A dilute three-dimensional Bose gas with a hard core and two repulsive steps

Spinless bosons fill space, with ħ = mass = 1 and a pair potential v(r) that is infinite for r < 0.7, 9 up to r = 0.9, 2.25 up to r = 1 and 0 beyond. We bound the ground-state energy per particle, e, in the thermodynamic limit, at the densities n = 0.0005, n = 5×10⁻⁷, n = 10⁻¹⁰ and n = 5×10⁻¹⁹.

Bounds on e are rounded outwards (lower ones down, upper ones up), and the gaps between them come from the printed numbers. Each k² is rounded down.

Solve ∇²f = vf outwards, with sinh(κr)/r and cosh(κr)/r, κ = √v: κ = 3 gives f′/f = 4.475 at r = 0.9 and κ = 1.5 gives f′/f = 2.737 at r = 1. Matching 1 − a/r gives the scattering length a = 2.737/3.737 = 0.7324. Energies marked * are in units of the dilute limit, 2πna.

Dyson's lemma. If −∇²f + vf = k²f has f > 0 and f′ ≥ 0 up to R, then integrating along rays in the other particles' Voronoi cells gives H ≥ k²X/2, where X counts the particles with a neighbour within R. The others form a packing, so their share is at most √2/(nR³) (Hales), and e ≥ k²(1 − share)/2.

From above, take such an f with f′(b) just above 0, scaled to 1 from b on. Its product over pairs has e = (n/2)∫g(v − ½∇²ln f) (Jackson–Feenberg). The bracket is nonnegative, and as f ≤ 1 the pair distribution obeys g ≤ f²/(1 − h)², with h = n∫(1 − f²). So e ≤ e₂/(1 − h)², where e₂ = (n/2)∫(f′² + vf²).

Quantity | n = 0.0005 | n = 5×10⁻⁷ | n = 10⁻¹⁰ | n = 5×10⁻¹⁹
na³ | 0.000196 | 1.96×10⁻⁷ | 3.93×10⁻¹¹ | 1.96×10⁻¹⁹
R | 17 | 180 | 3200 | 1.9×10⁶
k² | 0.000484 | 3.79×10⁻⁷ | 6.7×10⁻¹¹ | 3.2×10⁻¹⁹
packed share | 0.5757 | 0.485 | 0.432 | 0.412
e* ≥ | 0.0446 | 0.0424 | 0.0413 | 0.0408
b | 6 | 60 | 1000 | 600000
h | 0.0354 | 0.00333 | 0.000184 | 3.33×10⁻⁷
e₂* | 1.1671 | 1.01483 | 1.0009 | 1.0000
e* ≤ | 1.2544 | 1.0217 | 1.0013 | 1.0001

Cells (Lieb–Yngvason). In Neumann cells of side ℓ, keep a share η of the kinetic energy, with gap Δ = ηπ²/(2ℓ²), and turn the rest into UX, with U = (1 − η)k²/2. In the constant state |0⟩ of p particles, let q be the chance that a pair is within R, and q₀ ≤ 1 its value without walls. Then ⟨X⟩ ≥ x = p(q/q₀)(1 − (1 − q₀)^(p−1)), and counting pairs gives ⟨X²⟩/⟨X⟩ ≤ w = min(p, p(p − 1)q[2 + (p − 2)(4q₀ + (p − 3)q)]/x). Since X ≥ X|0⟩⟨0|X/⟨X⟩, the cell's energy Eₚ is at least the smaller root of E² − (Δ + Uw)E + ΔUx, and E₁ = 0. If Eₚ ≥ μp − c up to a p at which Eₚ ≥ μp, superadditivity extends that to all p, and e ≥ μ − c/(nℓ³). The tables show a few p, and their x, w and Eₚ* use unrounded inputs.

n = 0.0005: ℓ = 16, R = 6.5, k² = 0.00993 and η = 0.53 give Δ* = 4.44, U* = 1.01 and q = 0.1694. Take μ* = 0.2416.
p | 2 | 4 | 6
x | 0.3389 | 1.516 | 2.924
w | 2.000 | 4.000 | 6.000
Eₚ* | 0.2452 | 0.8983 | 1.451
Eₚ* − μ*p | −0.238 | −0.0681 | 0.0014
The worst of all p ≤ 6 is p = 1, so e* ≥ 0.2416 − 0.2416/2.048, which certifies 0.123.

n = 5×10⁻⁷: ℓ = 190, R = 56, k² = 0.0000128 and η = 0.33 give Δ* = 19.6, U* = 1.86 and q = 0.07514. Take μ* = 0.5085.
p | 2 | 3 | 9 | 14
x | 0.1503 | 0.4266 | 3.761 | 7.564
w | 2.000 | 2.567 | 9.000 | 14.00
Eₚ* | 0.2377 | 0.6568 | 4.281 | 7.174
Eₚ* − μ*p | −0.7793 | −0.8687 | −0.2955 | 0.055
The worst of all p ≤ 14 is p = 3, so e* ≥ 0.5085 − 0.8687/3.4295, which certifies 0.255.

n = 10⁻¹⁰: ℓ = 4600, R = 690, k² = 6.7×10⁻⁹ and η = 0.16 give Δ* = 81.1, U* = 6.11 and q = 0.01187. Take μ* = 0.9822.
p | 2 | 4 | 9 | 18 | 27
x | 0.02374 | 0.1404 | 0.8136 | 3.249 | 7.015
w | 2.000 | 2.167 | 3.041 | 6.432 | 12.52
Eₚ* | 0.1263 | 0.7440 | 4.226 | 15.33 | 26.53
Eₚ* − μ*p | −1.8381 | −3.1848 | −4.6138 | −2.3496 | 0.0106
The worst of all p ≤ 27 is p = 9, so e* ≥ 0.9822 − 4.6138/9.7336, which certifies 0.508.

n = 5×10⁻¹⁹: ℓ = 5.8×10⁶, R = 240000, k² = 1.58×10⁻¹⁶ and η = 0.034 give Δ* = 2170, U* = 33.2 and q = 0.0002832. Take μ* = 1.72535.
p | 2 | 49 | 98 | 250 | 402
x | 0.0005663 | 0.6614 | 2.654 | 16.99 | 43.04
w | 2.000 | 2.687 | 4.764 | 20.37 | 50.55
Eₚ* | 0.0182250 | 21.2693 | 85.1521 | 527.571 | 1147.31
Eₚ* − μ*p | −3.432475 | −63.27285 | −83.9322 | 96.2335 | 453.7193
The worst of all p ≤ 402 is p = 98, so e* ≥ 1.72535 − 83.9322/97.556, which certifies 0.865.

Result | n = 0.0005 | n = 5×10⁻⁷ | n = 10⁻¹⁰ | n = 5×10⁻¹⁹
e* ≥, cells reoptimized for Temple's Ux(Δ − Uw)/(Δ − Ux) | 0.0700 | 0.229 | 0.489 | 0.863
best gap/upper bound | 90% | 75% | 49% | 14%